Sharing out the kinetic energy in H₇⁶⁺ as a piece of the triangular lattice

Nuclei 1–7, each of charge 1, are fixed in the xy plane at (0,2), (1,3), (2,0), (2,2), (3,1), (3,3) and (4,4), with x in units of 0.4 and y in units of 0.4√3. An electron in ℝ³, at distances r₁, …, r₇ from them, has H = −½Δ − 1/r₁ − … − 1/r₇ in atomic units. How well do fragments of fewer than 7 nuclei bound its ground energy E from below?

Bounds are rounded outwards (lower ones down, upper ones up). Gaps, and the percentages of them closed, come from the printed bounds.

The point group is Cs, and no two sites are equivalent. The distances are
site | to 1 | to 2 | to 3 | to 4 | to 5 | to 6 | to 7
1 | 0 | 0.8 | 1.6 | 0.8 | 1.39 | 1.39 | 2.12
2 | 0.8 | 0 | 2.12 | 0.8 | 1.6 | 0.8 | 1.39
3 | 1.6 | 2.12 | 0 | 1.39 | 0.8 | 2.12 | 2.88
4 | 0.8 | 0.8 | 1.39 | 0 | 0.8 | 0.8 | 1.6
5 | 1.39 | 1.6 | 0.8 | 0.8 | 0 | 1.39 | 2.12
6 | 1.39 | 0.8 | 2.12 | 0.8 | 1.39 | 0 | 0.8
7 | 2.12 | 1.39 | 2.88 | 1.6 | 2.12 | 0.8 | 0

If H is an average of Hamiltonians with charges on fewer sites, E is at least the average of their ground energies, since H's ground state is a trial state for each of these fragments. Single atoms do best with charge 7 each and the weights 1/7, 1/7, 1/7, 1/7, 1/7, 1/7 and 1/7, which gives E ≥ −24.5. For more sites, a search with linear programs picks weights, and charges in steps of 0.5. Beyond pairs it skips some sets of sites, favouring the most spread out. Pairs are certified in spheroidal coordinates, larger fragments by Birman–Schwinger.

With nearest-neighbour pairs:
−½Δ − 3.5/r₁ − 3.5/r₂ (sites 0.8 apart) ≥ −11.54, weight 1/7
−½Δ − 3.5/r₁ − 3.5/r₄ (sites 0.8 apart) ≥ −11.54, weight 1/7
−½Δ − 3.5/r₂ − 3.5/r₄ (sites 0.8 apart) ≥ −11.54, weight 1/7
−½Δ − 3.5/r₃ − 3.5/r₅ (sites 0.8 apart) ≥ −11.54, weight 2/7
−½Δ − 3.5/r₆ − 3.5/r₇ (sites 0.8 apart) ≥ −11.54, weight 2/7
The charges add up: (1/7)(3.5) + (1/7)(3.5) = 1 on {1}; (1/7)(3.5) + (1/7)(3.5) = 1 on {2}; (2/7)(3.5) = 1 on {3}; (1/7)(3.5) + (1/7)(3.5) = 1 on {4}; (2/7)(3.5) = 1 on {5}; (2/7)(3.5) = 1 on {6}; (2/7)(3.5) = 1 on {7}. So E ≥ −(1/7)(11.54) − (1/7)(11.54) − (1/7)(11.54) − (2/7)(11.54) − (2/7)(11.54) ≥ −11.54.

With all pairs:
−½Δ − 3.5/r₁ − 3.5/r₆ (sites 1.39 apart) ≥ −8.99, weight 1/7
−½Δ − 3.5/r₁ − 3.5/r₇ (sites 2.12 apart) ≥ −7.83, weight 1/7
−½Δ − 3.5/r₂ − 3.5/r₅ (sites 1.6 apart) ≥ −8.51, weight 2/7
−½Δ − 3.5/r₃ − 3.5/r₄ (sites 1.39 apart) ≥ −8.99, weight 1/7
−½Δ − 3.5/r₃ − 3.5/r₆ (sites 2.12 apart) ≥ −7.83, weight 1/7
−½Δ − 3.5/r₄ − 3.5/r₇ (sites 1.6 apart) ≥ −8.51, weight 1/7
The charges add up: (1/7)(3.5) + (1/7)(3.5) = 1 on {1}; (2/7)(3.5) = 1 on {2}; (1/7)(3.5) + (1/7)(3.5) = 1 on {3}; (1/7)(3.5) + (1/7)(3.5) = 1 on {4}; (2/7)(3.5) = 1 on {5}; (1/7)(3.5) + (1/7)(3.5) = 1 on {6}; (1/7)(3.5) + (1/7)(3.5) = 1 on {7}. So E ≥ −(1/7)(8.99) − (1/7)(7.83) − (2/7)(8.51) − (1/7)(8.99) − (1/7)(7.83) − (1/7)(8.51) ≥ −8.46.

With triples:
−½Δ − 1.5/r₁ − 2.5/r₄ − 2/r₇ (sites 0.8, 2.12, 1.6 apart) ≥ −6.33, weight 8/45
−½Δ − 2/r₁ − 2.5/r₄ − 2.5/r₇ ≥ −7.41, weight 4/45
−½Δ − 2.5/r₁ − 2.5/r₅ − 2.5/r₆ (sites 1.39, 1.39, 1.39 apart) ≥ −7.54, weight 4/45
−½Δ − 3/r₁ − 3/r₅ − 3/r₆ ≥ −9.65, weight 1/9
−½Δ − 2.5/r₂ − 3/r₃ − 2/r₆ (sites 2.12, 0.8, 2.12 apart) ≥ −7.40, weight 2/9
−½Δ − 2.5/r₂ − 2.5/r₅ − 0.5/r₇ (sites 1.6, 1.39, 2.12 apart) ≥ −5.30, weight 8/45
−½Δ − 2.5/r₃ − 2.5/r₄ − 2.5/r₇ (sites 1.39, 2.88, 1.6 apart) ≥ −6.67, weight 2/15
The charges add up: (8/45)(1.5) + (4/45)(2) + (4/45)(2.5) + (1/9)(3) = 1 on {1}; (2/9)(2.5) + (8/45)(2.5) = 1 on {2}; (2/9)(3) + (2/15)(2.5) = 1 on {3}; (8/45)(2.5) + (4/45)(2.5) + (2/15)(2.5) = 1 on {4}; (4/45)(2.5) + (1/9)(3) + (8/45)(2.5) = 1 on {5}; (4/45)(2.5) + (1/9)(3) + (2/9)(2) = 1 on {6}; (8/45)(2) + (4/45)(2.5) + (8/45)(0.5) + (2/15)(2.5) = 1 on {7}. So E ≥ −(8/45)(6.33) − (4/45)(7.41) − (4/45)(7.54) − (1/9)(9.65) − (2/9)(7.40) − (8/45)(5.30) − (2/15)(6.67) ≥ −7.01.

With quadruples:
−½Δ − 2.5/r₁ − 2.5/r₅ − 2.5/r₆ (sites 1.39, 1.39, 1.39 apart) ≥ −7.54, weight 2/5
−½Δ − 1.5/r₂ − 1.5/r₃ − 1.5/r₄ − 1.5/r₇ (sites 2.12, 0.8, 1.39, 1.39, 2.88, 1.6 apart) ≥ −5.03, weight 2/5
−½Δ − 2/r₂ − 2/r₃ − 2/r₄ − 2/r₇ ≥ −7.47, weight 1/5
The charges add up: (2/5)(2.5) = 1 on {1}; (2/5)(1.5) + (1/5)(2) = 1 on {2}; (2/5)(1.5) + (1/5)(2) = 1 on {3}; (2/5)(1.5) + (1/5)(2) = 1 on {4}; (2/5)(2.5) = 1 on {5}; (2/5)(2.5) = 1 on {6}; (2/5)(1.5) + (1/5)(2) = 1 on {7}. So E ≥ −(2/5)(7.54) − (2/5)(5.03) − (1/5)(7.47) ≥ −6.53.

All 7 nuclei together, with 9 Sturmian shells each, give −6.1703 ≤ E ≤ −6.1608 in 1.8 s. Gaps are measured from −6.1608.
fragments | site sets tried | lower | gap/(−E) | previous gap closed | added time
atoms | 7 | −24.5 | 298% | – | –
nearest-neighbour pairs | 8 | −11.54 | 87% | 71% | 0.2 s
all pairs | 21 | −8.46 | 37% | 57% | 0.5 s
triples | 12 | −7.01 | 14% | 63% | 20 s
quadruples | 10 | −6.53 | 6.0% | 57% | 28 s

By weight, the chosen pairs are 1.69 apart, against 1.41 over all 21 pairs. Searching again without one pair takes −8.46 to −8.72 for {4,7}, −8.66 for {1,6}, −8.53 for {2,5}, −8.53 for {3,6}, −8.46 for {1,7} and −8.46 for {3,4}. The pair bound lets each fragment choose its own state, with these uncertified moments:
state | ⟨−½Δ⟩ | ⟨1/r⟩ at 1 | ⟨1/r⟩ at 2 | ⟨1/r⟩ at 3 | ⟨1/r⟩ at 4 | ⟨1/r⟩ at 5 | ⟨1/r⟩ at 6 | ⟨1/r⟩ at 7
{1,6}, charges 3.5, 3.5 | 5.39 | 2.05 | – | – | – | – | 2.05 | –
{1,7}, charges 3.5, 3.5 | 5.89 | 1.96 | – | – | – | – | – | 1.96
{2,5}, charges 3.5, 3.5 | 5.53 | – | 2.01 | – | – | 2.01 | – | –
{3,4}, charges 3.5, 3.5 | 5.39 | – | – | 2.05 | 2.05 | – | – | –
{3,6}, charges 3.5, 3.5 | 5.89 | – | – | 1.96 | – | – | 1.96 | –
{4,7}, charges 3.5, 3.5 | 5.53 | – | – | – | 2.01 | – | – | 2.01
all 7 | 1.8 | 1.19 | 1.38 | 0.659 | 1.71 | 1.02 | 1.33 | 0.716
On average they pay 5.59 of kinetic energy for 14.1 of attraction, where the real state pays 1.8 for 8.0.

The nuclei repel by at least 17.71, so the −11.54 from nearest-neighbour pairs, unlike the atoms' bound, puts this geometry above −0.5, the energy of hydrogen and 6 distant bare nuclei.